Positive operators on three qubits: is AB + BA ≥ 0?

X, Y, Z are Pauli matrices, and a string is a product of them. Show that A and B are nonnegative, and decide whether AB + BA ≥ 0, as it would be for numbers.
  (a) A = 6 − 4X₁ + Y₁Y₂; B = 4 − 3X₂ − Y₁Y₃
  (b) A = 4 + 3X₁ + Y₁Y₂; B = 6 − 4X₂ + 2Y₁Y₃
  (c) A = 3 + 2X₁ − Y₁Y₂; B = 3 + 2X₂ + Y₁Y₃
  (d) A = 6 − 4X₁ + Y₁Y₂; B = 4 + X₂ − 3Y₁Y₃

Bounds are rounded outwards (lower ones down, upper ones up).

(a) A sum Σ aP of mutually anticommuting strings squares to Σ a², so it is at least −√(Σ a²). Splitting the terms into such groups,
  −4X₁ + Y₁Y₂ ≥ −√(16 + 1) = −√17
and A ≥ 6 − √17 ≥ 1.87. Likewise
  −3X₂ − Y₁Y₃ ≥ −4 (term by term)
and B ≥ 0. If A and B commuted, that would settle it. But AB − BA = 8iZ₁Y₃ + 6iY₁Z₂.

Anticommuting pairs drop out of the symmetric product: AB + BA = 48 + 24X₁X₂ − 32X₁ − 2Y₂Y₃ + 8Y₁Y₂ − 36X₂ − 12Y₁Y₃. The question is whether M = AB + BA = 48 + 2H is nonnegative, where H = 12X₁X₂ − 16X₁ − Y₂Y₃ + 4Y₁Y₂ − 18X₂ − 6Y₁Y₃.

Take the state (unnormalized, with Z = 1 on ↑):
  6|↑↑↑⟩ + 6|↑↓↑⟩ + |↑↓↓⟩ + 3|↓↑↑⟩ − 5|↓↑↓⟩ + 4|↓↓↑⟩ − 4|↓↓↓⟩ on sites 1, 2 and 3, with ⟨X₁⟩ = 76/139, ⟨X₂⟩ = 136/139, ⟨X₁X₂⟩ = 74/139, ⟨Y₁Y₂⟩ = −22/139, ⟨Y₁Y₃⟩ = 116/139, ⟨Y₂Y₃⟩ = −28/139
This gives ⟨H⟩ = 12·(74/139) − 16·(76/139) + 28/139 + 4·(−22/139) − 18·(136/139) − 6·(116/139) = −3532/139 ≤ −25.4100. Then ⟨M⟩ = 48 + 2·(−3532/139) = −392/139 ≤ −2.8201, so the inequality is false. M's least eigenvalue (uncertified) is about −2.902.

(b) Grouping the terms,
  3X₁ + Y₁Y₂ ≥ −√(9 + 1) = −√10
and A ≥ 4 − √10 ≥ 0.83. Likewise
  −4X₂ + 2Y₁Y₃ ≥ −6 (term by term)
and B ≥ 0. But AB − BA = 12iZ₁Y₃ + 8iY₁Z₂.

Now AB + BA = 48 − 24X₁X₂ + 36X₁ + 4Y₂Y₃ + 12Y₁Y₂ − 32X₂ + 16Y₁Y₃. The question is whether M = AB + BA = 48 + 4H is nonnegative, where H = −6X₁X₂ + 9X₁ + Y₂Y₃ + 3Y₁Y₂ − 8X₂ + 4Y₁Y₃.

Take the state:
  2|↑↑↑⟩ − 6|↑↑↓⟩ − 6|↑↓↓⟩ + 4|↓↑↑⟩ + 5|↓↑↓⟩ + 5|↓↓↑⟩ + 3|↓↓↓⟩ on sites 1, 2 and 3, with ⟨X₁⟩ = −80/151, ⟨X₂⟩ = 142/151, ⟨X₁X₂⟩ = −76/151, ⟨Y₁Y₂⟩ = −44/151, ⟨Y₁Y₃⟩ = −128/151, ⟨Y₂Y₃⟩ = 50/151
This gives ⟨H⟩ = −6·(−76/151) + 9·(−80/151) + 50/151 + 3·(−44/151) − 8·(142/151) + 4·(−128/151) = −1994/151 ≤ −13.2052. Then ⟨M⟩ = 48 + 4·(−1994/151) = −728/151 ≤ −4.8211, so the inequality is false. M's least eigenvalue is about −4.905.

(c) Grouping the terms,
  2X₁ − Y₁Y₂ ≥ −√(4 + 1) = −√5
and A ≥ 3 − √5 ≥ 0.76. Likewise
  2X₂ + Y₁Y₃ ≥ −3 (term by term)
and B ≥ 0. But AB − BA = 4iZ₁Y₃ + 4iY₁Z₂.

Now AB + BA = 18 + 8X₁X₂ + 12X₁ − 2Y₂Y₃ − 6Y₁Y₂ + 12X₂ + 6Y₁Y₃. The question is whether M = AB + BA = 18 + 2H is nonnegative, where H = 4X₁X₂ + 6X₁ − Y₂Y₃ − 3Y₁Y₂ + 6X₂ + 3Y₁Y₃.

Take the state:
  6|↑↑↑⟩ − 6|↑↓↑⟩ + 2|↑↓↓⟩ − 3|↓↑↑⟩ + 5|↓↑↓⟩ + |↓↓↑⟩ − 6|↓↓↓⟩ on sites 1, 2 and 3, with ⟨X₁⟩ = −24/49, ⟨X₂⟩ = −46/49, ⟨X₁X₂⟩ = 68/147, ⟨Y₁Y₂⟩ = 44/147, ⟨Y₁Y₃⟩ = −128/147, ⟨Y₂Y₃⟩ = −50/147
This gives ⟨H⟩ = 4·(68/147) + 6·(−24/49) + 50/147 − 3·(44/147) + 6·(−46/49) + 3·(−128/147) = −1454/147 ≤ −9.8911. Then ⟨M⟩ = 18 + 2·(−1454/147) = −262/147 ≤ −1.7823, so the inequality is false. M's least eigenvalue is about −1.813.

(d) Grouping the terms,
  −4X₁ + Y₁Y₂ ≥ −√(16 + 1) = −√17
and A ≥ 6 − √17 ≥ 1.87. Likewise
  X₂ − 3Y₁Y₃ ≥ −4 (term by term)
and B ≥ 0. But AB − BA = 24iZ₁Y₃ − 2iY₁Z₂.

Now AB + BA = 48 − 8X₁X₂ − 32X₁ − 6Y₂Y₃ + 8Y₁Y₂ + 12X₂ − 36Y₁Y₃. The question is whether M = AB + BA = 48 + 2H is nonnegative, where H = −4X₁X₂ − 16X₁ − 3Y₂Y₃ + 4Y₁Y₂ + 6X₂ − 18Y₁Y₃.

Take these blocks side by side:
  4|↑↑⟩ − 3|↑↓⟩ − 5|↓↓⟩ on sites 1 and 3, with ⟨X₁⟩ = 3/5, ⟨Y₁⟩ = ⟨Y₃⟩ = 0, ⟨Y₁Y₃⟩ = 4/5
  |↑⟩ − |↓⟩ on site 2, with ⟨X₂⟩ = −1, ⟨Y₂⟩ = 0
A term's mean is the product of its parts' means in the blocks. This gives ⟨H⟩ = −4·(3/5)·(−1) − 16·(3/5) + 6·(−1) − 18·(4/5) = −138/5 = −27.6. Then ⟨M⟩ = 48 + 2·(−27.6) = −7.2, so the inequality is false. M's least eigenvalue is about −7.435.